A three-state model of the dipole moment μ_y of CH₂CHNH, bounded by hand

C₂H₄N is the planar all-trans zigzag CH₂–CH–NH, numbered 1 to 3 in that order. Its chain bonds lie in the yz plane at ±30° to +y, with the even atoms towards +z, and all its angles are 120°, with the zigzag continued by the H on N3. It has C1–C2 = 1.40, C2–N3 = 1.31, C–H = 1.09 and N–H = 1.01 Å. Take the Coulomb Hamiltonian Ĥ of 3 π electrons (20 more are frozen) in 3 orbitals: π₁² π₂¹ of Hartree–Fock (ROHF) in cc-pVDZ, and the virtual π combination closest to the STO-3G space. A is the dipole moment μ_y, Σqy over all charges q, about the centre of nuclear charge (in D).

Keep only the ROHF determinant Φ and the normalized parts π₁ → π₃ of ĤΦ and π₁ → π₂ of AΦ. In that order, rounding defines a finite model. With rows separated by semicolons, the energy above Φ's, in 0.01 Eh, is
H = [0, 8, 0; 8, 45, 15; 0, 15, 26],
and A = −0.91 + 0.1B, with
B = [0, 0, 32; 0, 14, 38; 32, 38, 60].
Enclose ⟨B⟩ in the lowest eigenvector ψ of H, whose eigenvalue is E₀. Bounds are rounded outwards.

The bounds on s² and 2sΔ, and the second proof's energy U, are rounded up before they are used. Widths and the percentage come from the printed numbers.

Without its first row and column, H has Gershgorin discs that start at 45 − 15 = 30 and 26 − 15 = 11. By interlacing, its second eigenvalue is at least β = 11. The discs of B give −32 ≤ B ≤ 130. A trial vector with mean energy U and variance σ² is within an angle of ψ whose sine s obeys s² ≤ σ²/(σ² + (β − U)²). If B has mean b and variance Δ² in it, splitting ψ along and across it gives b − 2sΔ − s²(b + 32) ≤ ⟨B⟩ ≤ b + 2sΔ + s²(130 − b).

Φ itself has U = b = 0, σ² = 8² = 64 and Δ² = 32² = 1024. So s² ≤ 64/(64 + 11²) ≈ 0.346, 2sΔ ≤ 37.7, and ⟨B⟩ lies in [−49, 83].

First-order perturbation theory gives (1, −8/45, 0/26), and 20 times that rounds to v = (20, −4, 0). Then v·v = 416, Hv = (−32, −20, −60) and Bv = (0, −56, 488), so U = −560/416 ≈ −1.3462, σ² = 5024/416 − U² ≈ 10.265, b = 224/416 ≈ 0.538 and Δ² = 241280/416 − b² ≈ 579.7. So s² ≤ 10.265/(10.265 + 12.346²) ≈ 0.0631, 2sΔ ≤ 12.1, and ⟨B⟩ lies in [−14, 21].

Correcting each entry but the first by its residual over H_ii − U gives (20, −4 + 25.4/46.3, 60/27.3), and 5 times that rounds to v = (100, −17, 11). Then v·v = 10410, Hv = (−136, 200, 31) and Bv = (352, 180, 3214), so U = −16659/10410 ≈ −1.60029, σ² = 59457/10410 − U² ≈ 3.1506, b = 67494/10410 ≈ 6.484 and Δ² = 10486100/10410 − b² ≈ 965.3. So s² ≤ 3.1506/(3.1506 + 12.6²) ≈ 0.0195, 2sΔ ≤ 8.68, and ⟨B⟩ lies in [−3, 18].

Correcting each entry but the first by its residual over H_ii − U gives (100, −17 − 172.8/46.6, 11 − 48.6/27.6), and 5 times that rounds to v = (500, −104, 46). Then v·v = 262932, Hv = (−832, 10, −364) and Bv = (1472, 292, 14808), so U = −433784/262932 ≈ −1.649795, σ² = 824820/262932 − U² ≈ 0.41518, b = 1386800/262932 ≈ 5.274 and Δ² = 221528912/262932 − b² ≈ 814.7. So s² ≤ 0.41518/(0.41518 + 12.65²) ≈ 0.00259, 2sΔ ≤ 2.91, and ⟨B⟩ lies in [2.2, 8.6].

A second proof needs no gap. If H + λB − L is positive, its mean in ψ gives λ⟨B⟩ ≥ L − E₀ ≥ L − U, with U = −1.649 from the last v. Each L is just under the lowest eigenvalue of H + λB, found numerically, at the best of 12 round λ of each sign. For λ = 0.02 and L = −1.547 that matrix is [1.547, 8, 0.64; 8, 46.827, 15.76; 0.64, 15.76, 28.747]. Eliminating from the last row up, exactly but shown rounded, leaves [1.5328, 7.6491; 7.6491, 38.1869], and finally 1.5328 − 7.6491²/38.1869 ≈ 0.0006. All pivots are positive, so ⟨B⟩ ≥ (−1.547 + 1.649)/0.02 = 5.1.

For λ = −0.02 and L = −1.805 that matrix is [1.805, 8, −0.64; 8, 46.525, 14.24; −0.64, 14.24, 26.605]. Eliminating from the last row up, exactly but shown rounded, leaves [1.7896, 8.3426; 8.3426, 38.9032], and finally 1.7896 − 8.3426²/38.9032 ≈ 0.0006. All pivots are positive, so ⟨B⟩ ≤ (−1.805 + 1.649)/(−0.02) = 7.8.

The second proof's interval is 2.4 times narrower than the first proof's best. Together they put ⟨B⟩ in [5.1, 7.8], and this model's ⟨A⟩ in [−0.4, −0.13] D. Diagonalization (uncertified) gives E₀ = −1.661, a second eigenvalue of 18.5 against β = 11, and ⟨B⟩ = 6.435, of whose size the width is 42%. With all ²A″ states of these orbitals, ⟨A⟩ would be −0.33; the bounds cover neither the truncation nor the rounding.